Error bounds on the quadrupole moment Θ_zz of H₃NF⁺

H₃NF⁺ has N–F in that order along the threefold axis z, and one H in the yz plane. It has N–H = 1.04 Å, N–F = 1.35 Å and ∠HNF = 109°. Ĥ is the Coulomb Hamiltonian of 14 electrons (4 more are frozen) in 9 orbitals: 3a₁² 4a₁² 1e⁴ 5a₁² 2e⁴ of Hartree–Fock (RHF) in cc-pVDZ, and the lowest 2 of the 4 virtual combinations closest to the STO-3G space. Its rounded integrals define a finite-basis problem, not the continuum one. Energies are in mEh, with totals counted from E(RHF) = −155.280 Eh. The Fock levels are 3a₁ −1961 (77% on F), 4a₁ −1519 (54% on N), 1e −1103 (51% on N), 5a₁ −1039 (59% on F), 2e −913 (73% on F), 6a₁ 80 (55% on N) and 7a₁ 182 (64% on H). Percentages are uncertified weights of orbitals on sets of like atoms and, below, of vectors in excitations i → a of the RHF determinant (only the largest are listed).

ψ is the lowest of 302 ¹A′ states (in Cs), and A is the quadrupole moment Θ_zz, ½Σq(3z² − r²) over all charges q, about the centre of nuclear charge (in ea₀²). Operators are projected on these states. Enclose ⟨A⟩ in ψ from the means E, a and standard deviations σ, Δ of Ĥ, A in trial states φ: the normalized Møller–Plesset wavefunctions through a given order. A sharp floor under the second level may be used. Bounds are rounded outwards. Widths are taken from the printed bounds; other table entries, intermediate steps and diagnostics use unrounded values.

As an exception, ratios quoted in the text come from the printed numbers. Bounds on sin θ and the margin after ± are rounded up, and the worst-case cos θ down.

The one-electron matrix of A has the rounded eigenvalues −4.04, −3.2, −1.83 (×2), −1.24, −0.95 (×2), −0.86, 0.04, and the nuclei and frozen electrons add 24.70. Filling the unrounded ones from either end with 7 pairs gives A₋ = −3.5 ≤ A ≤ A₊ = 9.5. Shell by shell, RHF gives 24.703 (nuclei and frozen electrons) − 2×1.311 (3a₁) − 2×2.132 (4a₁) − 4×1.004 (1e) − 2×2.848 (5a₁) − 4×1.783 (2e) ≈ 0.97. The determinant's Δ² = 2×1.44² (4a₁ → 6a₁) + 2×0.474² (5a₁ → 6a₁) + 2×0.408² (4a₁ → 7a₁) + 2×0.198² (5a₁ → 7a₁) + 2×0.191² (3a₁ → 7a₁) + 2×0.187² (3a₁ → 6a₁) ≈ 2.27², and its σ² = 299² is 40% 5a₁² → 6a₁², 12% 3a₁² → 6a₁² and 11% 3a₁ 5a₁ → 6a₁². The second ¹A′ level (87% 2e → 6a₁), rounded down, is β = 364. A verified Cholesky factorization of Ĥ − β plus a rank-one term proves that only ψ lies below it (this step needs the whole matrix, and is not timed below).

Write ψ = φ cos θ + χ sin θ, with χ ⊥ φ. Any admixture of levels above β adds to the spread of φ's energy, so (Temple, Eckart) tan θ ≤ σ/(β − E), which for order 1 is 89.50/(364 + 42.3): at worst, sin θ = 0.2152 and cos θ = 0.9765. If B ⪰ 0 has mean b in φ, Cauchy–Schwarz gives ⟨B⟩ ≥ ⟨ψ|B|φ⟩²/b ≥ (b cos θ − Δ sin θ)²/b for a positive bracket (Weinhold). Here a = 0.98 and Δ = 2.223. For B = A + 3.5 the bracket is 4.48×0.9765 − 2.223×0.2152 = 3.90, so ⟨A⟩ ≥ −3.5 + 3.90²/4.48 ≈ −0.2. For B = 9.5 − A the bracket is 8.52×0.9765 − 2.223×0.2152 = 7.84, so ⟨A⟩ ≤ 9.5 − 7.84²/8.52 ≈ 2.3. Without Δ, the bound a ± (A₊ − A₋) sin θ = 0.98 ± 2.80 is 2.2 times as wide.

The same steps for each trial state, with the milliseconds taken to find it, give:
φ | dimension | ms | E | σ | a | Δ | sin θ ≤ | lower | upper
RHF | 1 | <0.1 | 0.0 | 299 | 0.97 | 2.27 | 0.635 | −2.6 | 6.4
order 1 | 76 | 0.6 | −42.3 | 89.5 | 0.98 | 2.22 | 0.216 | −0.2 | 2.3
order 2 | 302 | 0.7 | −46.5 | 32.4 | 1.00 | 2.22 | 0.0787 | 0.63 | 1.40
order 3 | 302 | 0.8 | −47.1 | 12.1 | 1.02 | 2.22 | 0.0294 | 0.88 | 1.16
order 4 | 302 | 0.9 | −47.2 | 4.49 | 1.024 | 2.22 | 0.0110 | 0.974 | 1.074
order 6 | 302 | 1 | −47.2 | 0.609 | 1.028 | 2.22 | 0.00149 | 1.021 | 1.035
order 8 | 302 | 1 | −47.2 | 0.0797 | 1.0285 | 2.22 | 0.000194 | 1.0276 | 1.0294

The RHF value, 0.97231, is first excluded by order 4, and order 8 proves that correlation in this space raises ⟨A⟩ by 0.0552 to 0.0571 ea₀². ⟨A⟩ is positive, as order 2 is the first to prove. The width at order 8 is 3.2% of 0.0563, the distance from RHF's 0.9723 to the uncertified true 1.0286.

Diagonalization (uncertified) gives E₀ = −47.17 and ⟨A⟩ = 1.02860, and locates the slack. For some of the trial states, the table compares the bound on sin θ that an exact E₀ would allow with the true value, and then shows what the error χ is made of and how much it changes ⟨A⟩:
φ | E − E₀ | Eckart's √((E − E₀)/(β − E₀)) | true sin θ | χ | cosine of χ and (A − a)φ | linear term, sin 2θ ⟨χ, Aφ⟩ | ⟨A⟩ − a
order 1 | 4.9 | 0.11 | 0.057 | 88% doubles | 0.20 | 0.050 | 0.051
order 2 | 0.66 | 0.041 | 0.022 | 80% doubles | 0.27 | 0.026 | 0.026
order 3 | 0.091 | 0.015 | 0.0081 | 76% doubles | 0.33 | 0.012 | 0.012
order 4 | 0.013 | 0.0056 | 0.0030 | 72% doubles | 0.36 | 0.0048 | 0.0049
order 6 | 0.00022 | 0.00073 | 0.00039 | 65% doubles | 0.38 | 0.00067 | 0.00067

At order 2, the bound on sin θ is 3.6 times the truth: it allows for an error only 411 above E₀, while the root-mean-square excitation is 1500. For order 2, (A − a)φ is 97% singles and χ mainly doubles, and taking the two as parallel overstates the linear term 3.7-fold.

With order 8's sin θ ≤ 0.000194, other observables are bounded too:
observable | range | RHF | a | Δ | lower | upper
number of promoted electrons, the total occupation of the orbitals that RHF leaves empty | [0, 4] | 0 | 0.05399 | 0.325 | 0.05386 | 0.05412
kinetic energy, ½Σp² over the 14 active electrons (in Eh) | [31.9, 46] | 36.3486 | 36.4256 | 2.49 | 36.4246 | 36.4267